The muonic molecule ppμ with rounded masses: bounding the mean distance between particles 1 and 2 from both sides by a moment bootstrap

Particles 1, 2 and 3 move with masses 9, 9 and 1 and charges 1, 1 and −1, and their centre of mass is at rest. The distances of 1 and 2 from 3 are a and b, and from each other u. Throughout, ∇² stands for Σ∇ᵢ²/mᵢ and ∇f·∇g for Σ∇ᵢf·∇ᵢg/mᵢ, summed over the moving particles. E is the ground-state energy. In units with ħ = 1, in which the Coulomb energy of unit charges at unit distance is 1,
  H = −∇²/2 + V, with V = −1/a − 1/b + 1/u.
Take it as known from a trial state that E ≤ −0.49524. The trial state's other means are not bounds, however. The task is to bound the mean distance between particles 1 and 2 in the exact state, without a basis set.

The configurations are |a − b| ≤ u ≤ a + b. The cosines of the triangle's angles at 1, 2 and 3 are c₁ = (a² + u² − b²)/(2au), c₂ = (b² + u² − a²)/(2bu) and c = (a² + b² − u²)/(2ab). The lowest state is unique and has no nodes, so it is a function of a, b and u that is symmetric in a and b. With Δ = ∇²,
  |∇a|² = 10/9, |∇b|² = 10/9, |∇u|² = 2/9, ∇a·∇b = c, ∇a·∇u = c₁/9, ∇b·∇u = c₂/9, Δa = 20/(9a), Δb = 20/(9b), Δu = 4/(9u).
The quantity to bound is the mean of O = u. In the trial state, which comes from a large variational calculation, this mean is about 3.3 (computed).

Let ψ be the lowest state, ⟨X⟩ the mean of X with weight |ψ|², and g = ∇ ln ψ. For any function f, ⟨f(H − E)⟩ = 0, which after integrating by parts reads
  ⟨f|g|²/2 + f(V − E) − Δf/4⟩ = 0.
For any vector field Y, integrating by parts gives
  ⟨Y·g + div Y/2⟩ = 0,
where div(h∇v) = ∇h·∇v + hΔv. Here Y and ∇f must stay bounded near the charges, have no jumps, and grow at most like a power, so that no boundary term is left. The bootstrap keeps a few of these identities, forgets that they come from a wave function, and allows any probability distribution of the configuration and of g that satisfies them. The bound is the most extreme mean of any allowed distribution. An identity that this distribution already satisfies can't improve it alone. One that it violates may not either, if other distributions tie with it. To prove a bound, add the identities with multipliers, so that f and Y become sums, and κ multiplies the virial theorem, ⟨|g|²/2 − V′/2⟩ = 0, where V′ is the derivative of V with respect to a dilation, which multiplies each term by its degree in length. Completing the square in g gives
  ⟨f(V − E) − κV′/2 − Δf/4 + div Y/2 − |Y|²/(2(f + κ))⟩ ≤ 0, provided that f ≥ 0 and f + κ ≥ 0.
As f ≥ 0, this stays true with E raised to −0.49524. Call the function in these brackets U. Then if O + U ≥ C everywhere, ⟨O⟩ ≥ C, and if O − U ≤ C everywhere, ⟨O⟩ ≤ C. “Proved” means that this was verified rigorously for all configurations by Bernstein subdivision. Proved bounds are rounded outwards. Limits are for ε → 0⁺, and a vanishing probability can still add to a mean that is large there. The distributions are rounded, so they meet even the kept identities only to within about 3% of their terms.

Each round scans a list of 25 simple identities for single additions, taking each f with its matching Y. It also looks for groups, by adding all the identities up to some degree and, if they gain, dropping the least useful in turn. It sets aside additions that gain too little, are numerically doubtful, or would bring more than 8 new identities or 18 in all. Of the rest it keeps the one with the largest estimate of ln(old gap/new gap)/(n + 1), even if another has a better bound. Here n is the number of identities added, and the gap is to the trial state's mean of O. Any other additions shown are picked afterwards, and only if their bounds are worse and don't nearly tie. The tests on the distributions also come afterwards, and play no part in the choice.

First the lower bound. Start with (1) and (2):
  (1) f = 1: ⟨|g|²⟩/2 − ⟨1/a⟩ − ⟨1/b⟩ + ⟨1/u⟩ − E = 0.
  (2) Y = ∇a + ∇b: ⟨∇a·g⟩ + ⟨∇b·g⟩ + 10⟨1/a⟩/9 + 10⟨1/b⟩/9 = 0.
With f = 0.66 and Y = 0.6∇a + 0.6∇b, ⟨O⟩ ≥ 0.8 is proved.
The allowed distribution with the smallest ⟨O⟩ is about this one (computed), which no wave function has:
  probability 0.62 at a = 1/ε + 0.49, b = 1/ε + 0.33, u = 0.82 (both far away, in the same direction from 3), with g = −0.909∇a − 0.909∇b
  probability 0.38 at a = 1/ε + 0.7, b = 1/ε + 0.1, u = 0.8 (both far away, in the same direction from 3), with g = −0.909∇a − 0.909∇b
  probability 3.4ε at a = 2 + ε, b = ε, u = 2 (particle 2 at 3, in line on the same side of 3), with g = −0.909∇a − 0.909∇b

Round 1. Some of the candidate identities, tested on this distribution with E = −0.49524:
  (3) The virial theorem, from ⟨[H, G]⟩ = 0 for the generator G of dilations: ⟨|g|²⟩/2 − ⟨1/a⟩/2 − ⟨1/b⟩/2 + ⟨1/u⟩/2 = 0.
    Here the left side is 1.74 + 0 − 1.70 + 0.62 ≈ 0.66.
  (4) f = a + b: ⟨(a + b)|g|²⟩/2 − 5⟨1/a⟩/9 − 5⟨1/b⟩/9 − 2 − ⟨a/b⟩ + ⟨a/u⟩ − ⟨b/a⟩ + ⟨b/u⟩ − E⟨a + b⟩ = 0.
    Here the left side tends to +∞.
  (5) Y = a∇b + b∇a: ⟨b∇a·g⟩ + ⟨a∇b·g⟩ + 10⟨a/b⟩/9 + 10⟨b/a⟩/9 + ⟨c⟩ = 0.
    Here the left side tends to −∞.
  (6) f = u: ⟨u|g|²⟩/2 − ⟨1/u⟩/9 + 1 − ⟨u/a⟩ − ⟨u/b⟩ − E⟨u⟩ = 0.
    Here the left side is 1.42 − 0.14 + 1.00 + 0 − 6.80 + 0.40 ≈ −4.12.
  (7) Y = u∇a + u∇b: ⟨u∇a·g⟩ + ⟨u∇b·g⟩ + ⟨c₁ + c₂⟩/18 + 10⟨u/a⟩/9 + 10⟨u/b⟩/9 = 0.
    Here the left side is −1.56 − 1.56 + 0 + 0 + 7.56 ≈ 4.44.
  (8) Y = ∇u: ⟨∇u·g⟩ + 2⟨1/u⟩/9 = 0.
    Here the left side is 0 + 0.274 ≈ 0.274.
  (9) Y = u∇u: ⟨u∇u·g⟩ + 1/3 = 0.
    Here the left side is 0 + 0.333 ≈ 0.333.
  (10) Y = a∇a + b∇b: ⟨a∇a·g⟩ + ⟨b∇b·g⟩ + 10/3 = 0.
    Here the left side tends to −∞.
Adding identities to those kept so far would give (computed):
  (3): ⟨O⟩ ≥ 1.18
  (6) and (7): no gain (meaning under about 1% of what is left to gain)
  (8): ⟨O⟩ ≥ 0.92
  (3), (4), (5) and (9): ⟨O⟩ ≥ 1.77
  (4), (5) and (10): ⟨O⟩ ≥ 1.06
Keep (3), (4), (5) and (9). Leaving one of them out would give, for example (computed):
  (3), (4) and (5) alone: ⟨O⟩ ≥ 1.27
  (4), (5) and (9) alone: ⟨O⟩ ≥ 1.15
With f = 0.73a + 0.73b, Y = (2 + 0.7b)∇a + (2 + 0.7a)∇b + 2u∇u and κ = 3, ⟨O⟩ ≥ 1.71 is proved.

Round 2. Some of the candidate identities:
  (11) f = a² + b²: ⟨(a² + b²)|g|²⟩/2 − 10/3 − ⟨a²/b⟩ + ⟨a²/u⟩ − ⟨a⟩ − ⟨b²/a⟩ + ⟨b²/u⟩ − ⟨b⟩ − E⟨a² + b²⟩ = 0.
  (12) Y = a²∇b + b²∇a: ⟨b²∇a·g⟩ + ⟨a²∇b·g⟩ + 10⟨a²/b⟩/9 + 10⟨b²/a⟩/9 + ⟨ac⟩ + ⟨bc⟩ = 0.
  (13) Y = a∇u + b∇u: ⟨(a + b)∇u·g⟩ + ⟨c₁ + c₂⟩/18 + 2⟨a/u⟩/9 + 2⟨b/u⟩/9 = 0.
Adding identities to those kept so far would give (computed):
  (13): ⟨O⟩ ≥ 1.78
  (6), (8), (11) and (12): ⟨O⟩ ≥ 2.40
  (8): ⟨O⟩ ≥ 1.78
Keep (6), (8), (11) and (12). Leaving one of them out would give, for example (computed):
  (6), (11) and (12) alone: ⟨O⟩ ≥ 2.08
  (8), (11) and (12) alone: ⟨O⟩ ≥ 2.10
With f = 1 + 0.63a + 0.63b + 0.9u + 0.212a² + 0.212b², Y = (4.4 + 1.4b + 0.2b²)∇a + (4.4 + 1.4a + 0.2a²)∇b + (5.4u − 8)∇u and κ = 7, ⟨O⟩ ≥ 2.37 is proved.
One more round was tried, but did not end in a better proved bound.

Now the upper bound. Start with (1) and (2).
No bound is found with these alone, so the search first adds (11), (12) and (14):
  (14) Y = a²∇a + b²∇b: ⟨a²∇a·g⟩ + ⟨b²∇b·g⟩ + 20⟨a⟩/9 + 20⟨b⟩/9 = 0.
With f = 8 + 1.2333a² + 1.2333b² and Y = (8.6 + 0.06a² + 1.11b²)∇a + (8.6 + 1.11a² + 0.06b²)∇b, ⟨O⟩ ≤ 7.3 is proved.
The allowed distribution with the largest ⟨O⟩ is about this one (computed), which no wave function has:
  probability 0.53 at a = 9.3, b = 1.35, u = 10.48 (149° apart as seen from 3), with g = −0.14∇a − 0.896∇b
  probability 0.47 at a = 4.26, b = 0.66, u = 3.6 (in line on the same side of 3), with g = −0.329∇a − 0.931∇b
  probability 35ε⁴ at a = 1/ε² + 1/ε, b = 1/ε, u = 1/ε² (both far away, in line on the same side of 3), with g = −0.049∇a − 0.9∇b
  probability 35ε³ at a = 1/ε + ε, b = ε, u = 1/ε (particle 2 at 3, particle 1 far away, in line on the same side of 3), with g = −0.049∇a − 0.9∇b

Round 1. Some of the candidate identities, tested on this distribution with E = −0.49524:
  (3) as above.
    Here the left side is 0.584 − 0.084 − 0.552 + 0.091 ≈ 0.039.
  (10) as above.
    Here the left side is 0.42 − 1.05 + 3.33 ≈ 2.70.
  (13) as above.
    Here the left side is −0.433 + 0.056 + 0.228 + 0.034 ≈ −0.115.
Adding identities to those kept so far would give (computed):
  (3): ⟨O⟩ ≤ 7.1
  (10): ⟨O⟩ ≤ 6.2
  (13): no gain
Keep (10). With f = 1 + 1.66a² + 1.66b² and Y = (1 + 2a − 0.002a² + 1.5b²)∇a + (1 + 2b + 1.5a² − 0.002b²)∇b, ⟨O⟩ ≤ 6.3 is proved.
The allowed distribution with the largest ⟨O⟩ is about this one (computed), which no wave function has:
  probability 0.86 at a = 5.4, b = 1.61, u = 5.94 (102° apart as seen from 3), with g = −0.291∇a − 0.893∇b
  probability 0.14 at a = 8.11, b = 0.62, u = 7.49 (in line on the same side of 3), with g = −0.16∇a − 0.91∇b
  probability 0.18ε² at a = ε + ε², b = ε², u = ε (both at 3, in line on the same side of 3), with g = −∇a − ∇b

Round 2. Some of the candidate identities, tested on this distribution with E = −0.49524:
  (9) as above.
    Here the left side is −0.303 + 0.333 ≈ 0.030.
  (5) as above.
    Here the left side is −0.29 − 5.66 + 5.24 + 0.30 − 0.03 ≈ −0.44.
  (6) as above.
    Here the left side is 2.88 − 0.02 + 1.00 − 1.08 − 4.86 + 3.05 ≈ 0.97.
  (7) as above.
    Here the left side is −1.87 − 5.99 + 0.07 + 1.19 + 5.40 ≈ −1.20.
Adding identities to those kept so far would give (computed):
  (9): no gain
  (6) and (7): ⟨O⟩ ≤ 5.81
  (5) and (6): ⟨O⟩ ≤ 5.59
Keep (5) and (6). Leaving one of them out would give, for example (computed):
  (5) alone: no gain
  (6) alone: ⟨O⟩ ≤ 5.87
With f = 0.8 + 2u + 1.804a² + 1.804b² and Y = (2.9 + 2a + b − 0.003a² + 1.7b²)∇a + (2.9 + a + 2b + 1.7a² − 0.003b²)∇b, ⟨O⟩ ≤ 5.7 is proved.
The allowed distribution with the largest ⟨O⟩ is about this one (computed), which no wave function has:
  probability 0.687 at a = 5.99, b = 1.43, u = 5.55 (65° apart as seen from 3), with g = −0.25∇a − 0.906∇b
  probability 0.3 at a = 4.64, b = 0.97, u = 5.61 (in line on opposite sides of 3), with g = −0.279∇a − 0.877∇b
  probability 0.013 at a = 9.3, b = 1.8, u = 7.5 (in line on the same side of 3), with g = −0.16∇a − 0.916∇b
  probability 0.17ε at a = 5.5 + ε, b = ε, u = 5.5 (particle 2 at 3, in line on the same side of 3), with g = −0.21∇a − 0.901∇b

Round 3. Some of the candidate identities, tested on this distribution with E = −0.49524:
  (8) as above.
    Here the left side is −0.0428 + 0.0398 ≈ −0.0030.
  (7) as above.
    Here the left side is −1.65 − 5.52 + 0.06 + 1.12 + 5.99 ≈ 0.00.
  (9) as above.
    Here the left side is −0.238 + 0.333 ≈ 0.095.
  (3) as above.
    Here the left side is 0.478 − 0.090 − 0.483 + 0.089 ≈ −0.006.
  (4) as above.
    Here the left side is 3.45 − 0.10 − 0.54 − 2.00 − 5.31 + 1.01 − 0.23 + 0.23 + 3.43 ≈ −0.06.
Adding identities to those kept so far would give (computed):
  (3): no gain
  (4), (7), (8) and (9): ⟨O⟩ ≤ 5.03
  (9): ⟨O⟩ ≤ 5.54
  (7): no gain
  (4): ⟨O⟩ ≤ 5.53
Keep (4), (7), (8) and (9). Leaving one of them out would give, for example (computed):
  (7), (8) and (9) alone: ⟨O⟩ ≤ 5.16
  (4), (7) and (8) alone: ⟨O⟩ ≤ 5.47
With f = 6.31 − 1.6a − 1.6b + 4.2u + 1.994a² + 1.994b² and Y = (4.96 + 0.5a + 1.3b + u + 0.09a² + 1.8b²)∇a + (4.96 + 1.3a + 0.5b + u + 1.8a² + 0.09b²)∇b + (5u − 20)∇u, ⟨O⟩ ≤ 5.1 is proved.

Round 4. Some of the candidate identities:
  (15) f = u²: ⟨u²|g|²⟩/2 − 1/3 − ⟨u²/a⟩ − ⟨u²/b⟩ + ⟨u⟩ − E⟨u²⟩ = 0.
  (16) Y = u²∇u: ⟨u²∇u·g⟩ + 4⟨u⟩/9 = 0.
  (17) f = ab: ⟨ab|g|²⟩/2 − 5⟨a/b⟩/9 − 5⟨b/a⟩/9 − ⟨a⟩ + ⟨ab/u⟩ − ⟨b⟩ − ⟨c⟩/2 − E⟨ab⟩ = 0.
  (18) Y = ab∇a + ab∇b: ⟨ab∇a·g⟩ + ⟨ab∇b·g⟩ + ⟨a(10 + 3c)⟩/6 + ⟨b(10 + 3c)⟩/6 = 0.
  (19) f = au + bu: ⟨(au + bu)|g|²⟩/2 − ⟨c₁ + c₂⟩/18 − ⟨a/u⟩/9 − 5⟨u/a⟩/9 − ⟨b/u⟩/9 − 5⟨u/b⟩/9 + ⟨a⟩ − ⟨au/b⟩ − ⟨bu/a⟩ + ⟨b⟩ − 2⟨u⟩ − E⟨au + bu⟩ = 0.
  (20) Y = au∇b + bu∇a: ⟨bu∇a·g⟩ + ⟨au∇b·g⟩ + 10⟨au/b⟩/9 + 10⟨bu/a⟩/9 + ⟨ac₂⟩/18 + ⟨bc₁⟩/18 + ⟨uc⟩ = 0.
  (21) Y = au∇a + bu∇b: ⟨au∇a·g⟩ + ⟨bu∇b·g⟩ + 10⟨u⟩/3 + ⟨ac₁⟩/18 + ⟨bc₂⟩/18 = 0.
Adding identities to those kept so far would give (computed):
  (13): ⟨O⟩ ≤ 5.00
  (3): ⟨O⟩ ≤ 4.98
  (16): ⟨O⟩ ≤ 4.67
  (15), (16), (17) and (18): ⟨O⟩ ≤ 4.19
  (19), (20) and (21): ⟨O⟩ ≤ 4.55
Keep (15), (16), (17) and (18). Leaving one of them out would give, for example (computed):
  (15), (16) and (17) alone: ⟨O⟩ ≤ 4.66
  (15), (16) and (18) alone: ⟨O⟩ ≤ 4.62
With f = 8.37 + 1.3a + 1.3b + 7u + 1.614a² − 2.6ab + 1.614b² + 0.7u² and Y = (8.6 − 0.08a + 2.8b + 3.2u + 0.14a² − 2ab + 2.1b²)∇a + (8.6 + 2.8a − 0.08b + 3.2u + 2.1a² − 2ab + 0.14b²)∇b + (−25.4 + 6u + 0.8u²)∇u, ⟨O⟩ ≤ 4.22 is proved.

Together, 2.37 ≤ ⟨O⟩ ≤ 4.22.